Density-matrix conditions for a 10-site piece of the triangular lattice in the Hubbard model

The sites, with one orbital each, lie on a triangular grid:

 1   2       3   4
   5   6   7   8
     9  10

The 16 nearest-neighbour bonds are 1–2, 3–4, 5–6–7–8, 9–10, 1–5, 2–5, 2–6, 3–7, 3–8, 4–8, 5–9, 6–9, 6–10 and 7–10. The Hamiltonian is H = −Σ tᵢⱼhᵢⱼ + U Σ nᵢ↑nᵢ↓, where hᵢⱼ = Σσ (c†ᵢσ cⱼσ + h.c.) hops along a bond. The hopping tᵢⱼ is 2 on 6–10, and 1 on the other bonds, with U = 6.

We bound E₀, the lowest energy of this finite lattice model with 10 electrons and any spin, by minimizing ⟨H⟩ under conditions that every two-electron density matrix obeys. The dual solutions are verified in interval arithmetic.

Bounds are rounded outwards (lower ones down, upper ones up). Gaps, gains and their percentages come from the printed numbers.

The one-electron levels are −3.923, −2.514, −1.594, −0.163, 0.537, 0.860, 1, 1.452, 1.905 and 2.442, so 10 free electrons close a shell below a gap of 0.323. The best determinant found, which breaks spin symmetry with |n↑ − n↓| up to 0.91, gives E₀ ≤ −4.754 and a Lanczos vector of spin 0 over 63,504 determinants gives E₀ ≤ −6.026, a correlation energy of 1.272.

Averaged over spin rotations and the symmetry (3↔8), the one- and two-electron density matrices have 1883 distinct entries, which fix ⟨H⟩ and are tied by ⟨Σnᵢ⟩ = 10 and ⟨c†c(Σnᵢ − 10)⟩ = 0. Condition D asks for ⟨A†A⟩ ≥ 0 for every combination A of products cc, which gives blocks of 55 singlet and 45 triplet pairs. Alone, it lets all 45 electron pairs take the ground state of two electrons with the one-body terms divided by 9. That energy is at least −0.7464 for a singlet and −0.7153 for a triplet, so E₀ ≥ 45×(−0.7464) = −33.5880. This puts 8.63 electrons in one orbital.

Q does the same for c†c†, and G for c†c less a constant, with 100 charge and 100 spin operators. T1 and T2 ask for ⟨A†A + AA†⟩ ≥ 0 with A made of ccc or of c†cc, in which three-electron terms cancel. Here their terms lie on at most two sites or on one of the 25 connected triples. Symmetry splits the blocks further.

conditions | largest block | seconds | E₀ ≥ | gap/correlation energy
DQ | 46 | 2.2 | −9.464 | 270%
DG | 82 | 4.2 | −7.110 | 85%
DQG | 82 | 5.1 | −6.876 | 67%
DQG + T1 | 115 | 6.8 | −6.506 | 38%
DQG + T2 terms within a bond | 90 | 5.4 | −6.808 | 61%
DQG + T2 terms on any two sites | 228 | 8.2 | −6.537 | 40%
DQG + T1 + T2 | 354 | 23 | −6.252 | 18%

The optima found violate the missing conditions by these lowest eigenvalues, for A with a unit vector of coefficients over distinct products of spin orbitals.

optimum | Q (singlet, triplet) | G (charge, spin) | T1 (spin ½, 3/2) | T2 (spin ½, 3/2)
D | −3.7, −3.7 | −9.3, −34 | −3.5, −3.2 | −23, −24
DQ | imposed | −0.59, −0.67 | −0.14, −0.090 | −0.67, −0.68
DG | −0.091, −0.028 | imposed | −0.083, −0.039 | −0.11, −0.069
DQG | imposed | imposed | −0.073, −0.049 | −0.11, −0.082
DQG + T1 | imposed | imposed | imposed | −0.041, −0.057

A most violated T2 operator at the DQG optimum has 1%, 72% and 27% of its weight on one, two and three sites. Of the 0.624 that T1 and T2 gain together, T1 alone brings 59% and T2 within bonds 11%. Taking one block out of DQG lowers its unrounded bound by 0.435 for G's spin block, 0.212 for Q's singlets, 0.180 for D's singlets, 0.074 for G's charge block and 0.004 for Q's triplets, and by under 0.001 for D's triplets. Some of the uncertified optimal moments compare with the symmetry-averaged trial state's as follows.

moment | DQ | DQG | all five | trial state
⟨n₁⟩ | 1.000 | 1.013 | 0.991 | 0.974
⟨n₂⟩ | 1.004 | 1.011 | 0.999 | 0.985
⟨n₃⟩ | 0.996 | 1.012 | 1.034 | 1.036
⟨n₄⟩ | 1.012 | 1.008 | 0.989 | 0.979
⟨n₅⟩ | 1.011 | 1.006 | 1.006 | 1.024
⟨n₁↑n₁↓⟩ | 0.035 | 0.055 | 0.053 | 0.048
⟨n₂↑n₂↓⟩ | 0.046 | 0.068 | 0.067 | 0.057
⟨n₃↑n₃↓⟩ | 0.037 | 0.064 | 0.075 | 0.071
⟨n₄↑n₄↓⟩ | 0.041 | 0.049 | 0.044 | 0.038
⟨n₅↑n₅↓⟩ | 0.054 | 0.072 | 0.077 | 0.076
⟨h₁₂⟩ | 1.047 | 0.694 | 0.827 | 1.086
⟨h₁₅⟩ | 0.647 | 0.620 | 0.581 | 0.424
⟨h₂₅⟩ | 0.488 | 0.539 | 0.383 | 0.214
⟨h₂₆⟩ | 0.581 | 0.597 | 0.530 | 0.391
⟨h₃₄⟩ | 0.762 | 0.650 | 0.676 | 0.688
⟨S₁·S₂⟩ | −0.933 | −0.268 | −0.384 | −0.604
⟨S₁·S₅⟩ | −0.381 | −0.211 | −0.182 | −0.076
⟨S₂·S₅⟩ | −0.202 | −0.102 | −0.035 | 0.062
⟨S₂·S₆⟩ | −0.255 | −0.133 | −0.123 | −0.065
natural occupation 4 | 1.751 | 1.437 | 1.406 | 1.467
natural occupation 5 | 0.939 | 0.899 | 0.947 | 1.000
natural occupation 6 | 0.681 | 0.788 | 0.929 | 0.989
natural occupation 7 | 0.489 | 0.702 | 0.562 | 0.472

As the electron number N varies, the first three rungs give these lower bounds.

N | best determinant | trial spin | E₀ ≤ | DQ | DG | DQG | last gap/correlation energy
6 | −10.684 | 0 | −12.636 | −14.449 | −12.919 | −12.845 | 11%
7 | −10.011 | 1/2 | −11.928 | −14.558 | −12.607 | −12.497 | 30%
8 | −8.603 | 0 | −10.487 | −13.822 | −11.617 | −11.455 | 51%
9 | −6.858 | 1/2 | −8.463 | −12.258 | −9.808 | −9.675 | 76%
10 | −4.754 | 0 | −6.026 | −9.464 | −7.110 | −6.876 | 67%
11 | −0.360 | 1/2 | −1.608 | −4.853 | −3.506 | −2.704 | 88%
12 | 4.494 | 0 | 3.323 | 0.834 | 0.846 | 2.511 | 69%